Weighted clusters for the mixed-spin (1, 1/2) Heisenberg model on a 2/7-depleted square lattice, J = (1, 0.2, 0.6, 0.8)

Spins 1 (A sites) and 1/2 (B and C sites) sit on an infinite square lattice with 2/7 of its sites removed. Its 2D cell has five sites (A1, A2, B1, B2, C), and C(0,1) is C shifted by (0,1) cells. Each cell's seven bonds form four symmetry classes:
class 1, J₁ = 1: A1–C, A2–C(0,1) (making three-site paths)
class 2, J₂ = 0.2: A1–B2, A2–B1 (making dimers)
class 3, J₃ = 0.6: A1–B1, A2–B2 (making dimers)
class 4, J₄ = 0.8: B1–B2(1,0) (making dimers)
H = Σ J Sᵢ·Sⱼ counts each bond once, with ħ = 1. Bound the ground-state energy per site, e.

Bounds are rounded outwards (lower ones down, upper ones up). Unless stated otherwise, gaps and percentages come from the printed numbers.

Let c₁, c₂, c₃, c₄ be the means of ⟨S·S⟩ over each class. Then e = 0.4 c₁ + 0.08 c₂ + 0.24 c₃ + 0.16 c₄. Adding angular momenta shows c₂ + c₃ ≥ −3/2 on a two-arm star (B1, A1, A2), c₃ + c₄ ≥ −5/4 on a two-arm star (B1, B2(1,0), A1) and 2c₁ ≥ −3/2 on a two-arm star (C, A1, A2(0,−1)). Multiplying by 0.08, 0.16 and 0.2 and summing gives e ≥ −0.6200.

Any state bounds e from above. These repeat a unit along the given cell vectors, perhaps with commuting or disjoint gates on top, so that interval arithmetic can evaluate them on the infinite lattice.
optimized unit | repeated by | e ≤
ten unentangled spins | (2,0) (0,1) | −0.4 + 10⁻⁶
ten spins with 14 commuting gates exp(−iθSᶻSᶻ), one a bond, in local axes | (2,0) (0,1) | −0.5400
two 10-site clusters | (2,0) (0,2) | −0.5452
two 10-site clusters joined by one 4-site and two 3-site gates | (2,0) (0,2) | −0.5607

For Anderson's cluster bound, spread one cell's total couplings, 2 for c₁, 0.4 for c₂, 1.2 for c₃ and 0.8 for c₄, over the matching terms in a cluster, to make an operator W. Averaged over its symmetry copies, ⟨W⟩ = 5e in the ground state, so e ≥ λ/5 for its lowest eigenvalue λ. The weights can be tuned, and other terms added with weights that cancel over equivalent places, since neither changes that average. These are six of 49 clusters tried with tuned weights, each the best trade-off of bound and simplicity in its size range, except V, picked as a weaker contrast:
I, A1 with its three neighbours and two further sites: A1, B1, B2, C, A2(0,−1), B2(1,0)
II, A1 with its three neighbours and three further sites: A1, B1, B2, C, A2, A2(0,−1), B2(1,0)
III, A1 with its three neighbours and five further sites: A1, B1, B2, C, A2, B1(−1,0), A2(0,−1), B2(1,0), A2(1,0)
IV, a class-1 bond with its three neighbours and six further sites: A1, C, B1, A2(0,−1), B2, A2, B1(−1,0), B2(0,−1), B2(1,0), B1(0,−1), A2(1,0)
V, C with its two neighbours and eight further sites: C, A1, A2(0,−1), B1, B2(0,−1), B2, B1(0,−1), A2, A1(0,−1), B1(−1,0), B2(1,−1)
VI, a decagon with two of its eight neighbours: A1, B1, B2(1,0), A1(1,0), C(1,0), A2(1,−1), B2(1,−1), B1(0,−1), A2(0,−1), C, B1(1,0), B2(0,−1)

The table has certified lower bounds on e, with the number of free weights in brackets. The gap is from a row's best bound to the best trial state's energy, relative to that energy's magnitude, 0.5607.
cluster | sites | bonds by class | equal weights | tuned weights | added pair terms | added four-site terms | gap | seconds
I | 6 | 2+1+1+1 | −0.6155 | −0.6125 (1) | none free | none free | 9.2% | <0.1
II | 7 | 2+2+2+1 | −0.6032 | −0.5851 (3) | none free | none free | 4.4% | 0.1
III | 9 | 2+2+3+2 | −0.5910 | −0.5819 (5) | −0.5802 (9) | −0.5802 (27) | 3.5% | 1
IV | 11 | 2+3+4+2 | −0.5974 | −0.5809 (7) | −0.5772 (17) | not run | 2.9% | 5
V | 11 | 2+4+4+2 | −0.5952 | −0.5878 (2) | none free | none free | 4.8% | 1
VI | 12 | 4+2+4+2 | −0.6155 | −0.6116 (2) | −0.6056 (4) | not run | 8.0% | 2
On IV, tuned weights close 45% of the gap from −0.5974 and added pair terms 10%. The 11 sites of IV beat the 12 of VI by 0.0284.

Number the sites of III from 1 to 9. Each row's terms share its weight evenly.
for | terms | equal weight | mean in a ground state of that W | tuned weight
c₁ | 1–4 | 1 | −0.709 | 1.07
c₁ | 4–7 | 1 | −0.773 | 0.93
c₂ | 1–3 | 0.2 | −0.445 | 0.12
c₂ | 2–5 | 0.2 | −0.575 | 0.28
c₃ | 1–2 | 0.4 | −0.778 | 0.89
c₃ | 3–5 | 0.4 | −0.788 | 0.19
c₃ | 8–9 | 0.4 | −0.952 | 0.12
c₄ | 2–8 | 0.4 | −0.245 | 0.67
c₄ | 3–6 | 0.4 | −0.406 | 0.13
Equal weights let c₃ be −0.952 on 8–9 but −0.778 on the equivalent 1–2. Tuning gives these two terms the weights 0.12 and 0.89, and both means become −0.831 in a mixture of the tuned W's lowest states. For total Sᶻ = 1/2, 3/2, 5/2, 7/2, 9/2, W's lowest levels are −2.9093, −2.9093, −2.8698, −2.7671, −2.3489, and no other sector goes below the least of them. With these rounded weights, interval Cholesky factorization proves W ≥ −2.9094, so e ≥ −0.5819.

That optimum still tells apart operators that the lattice makes equivalent. Added terms equalize the sets (a) and (b) in turn, each the best of up to four tried, using three of the four further free weights.
set | added terms | mean just before its turn | weight
(a) | S·S on 1–8 | 0.422 | −0.14
(a) | S·S on 2–9 | 0.433 | 0.03
(a) | S·S on 5–6 | 0.480 | 0.11
(b) | S·S on 1–6 | 0.333 | −0.073
(b) | S·S on 5–8 | 0.392 | 0.073
The nine earlier weights are now 1.087, 0.913, 0.147, 0.253, 0.845, 0.236, 0.119, 0.59, 0.21. With this rounding, W ≥ −2.9011, so e ≥ −0.5803, a gain of 0.0016. With unrounded weights, the two steps bring 74% and 26% of the gain. The table's −0.5802 comes from a separate certificate, with all nine free weights tuned to seven decimals.

The best lower bound is the table's entry for IV with added pair terms, whose certificate isn't printed. So −0.5772 ≤ e ≤ −0.5607, which is 0.1607 to 0.1772 below the unentangled state's −0.4. Quantum Monte Carlo on 960 sites at temperature 1/20 gives an uncertified −0.5660 ± 0.0001, 68% of the way from the lower bound to the upper.
uncertified mean | optimum of cluster IV | best trial state | difference × coefficient in e
c₁ | −0.7314 | −0.7270 | 0.0018
c₂ | −0.4459 | −0.2984 | 0.0118
c₃ | −0.8148 | −0.8081 | 0.0016
c₄ | −0.3332 | −0.3256 | 0.0012
The last column adds up to 0.0164, which differs from cluster IV's gap of 0.0165 owing to rounding.

Retuning cluster IV, without added terms, at other values of J₂ gives these bounds, beside its uncertified means:
J₂ | e ≥ | c₁ | c₂ | c₃ | c₄
−0.4 | −0.6110 | −0.73 | 0.42 | −0.81 | −0.34
−0.2 | −0.5787 | −0.73 | 0.38 | −0.84 | −0.34
0 | −0.5557 | −0.73 | −0.0001 | −0.88 | −0.33
0.4 | −0.6236 | −0.73 | −0.60 | −0.76 | −0.32
0.6 | −0.6759 | −0.73 | −0.70 | −0.70 | −0.30
1 | −0.7990 | −0.72 | −0.83 | −0.59 | −0.24
Used as a trial state at another J₂, the original ground state has energy e + (0.4 c₂)(J₂ − 0.2), which can't be below that row's bound. Since e ≤ −0.5607, J₂ = 0.6 gives c₂ ≥ (−0.6759 + 0.5607)/0.16 ≥ −0.720 and J₂ = 0 gives c₂ ≤ (−0.5557 + 0.5607)/(−0.08) ≤ −0.062.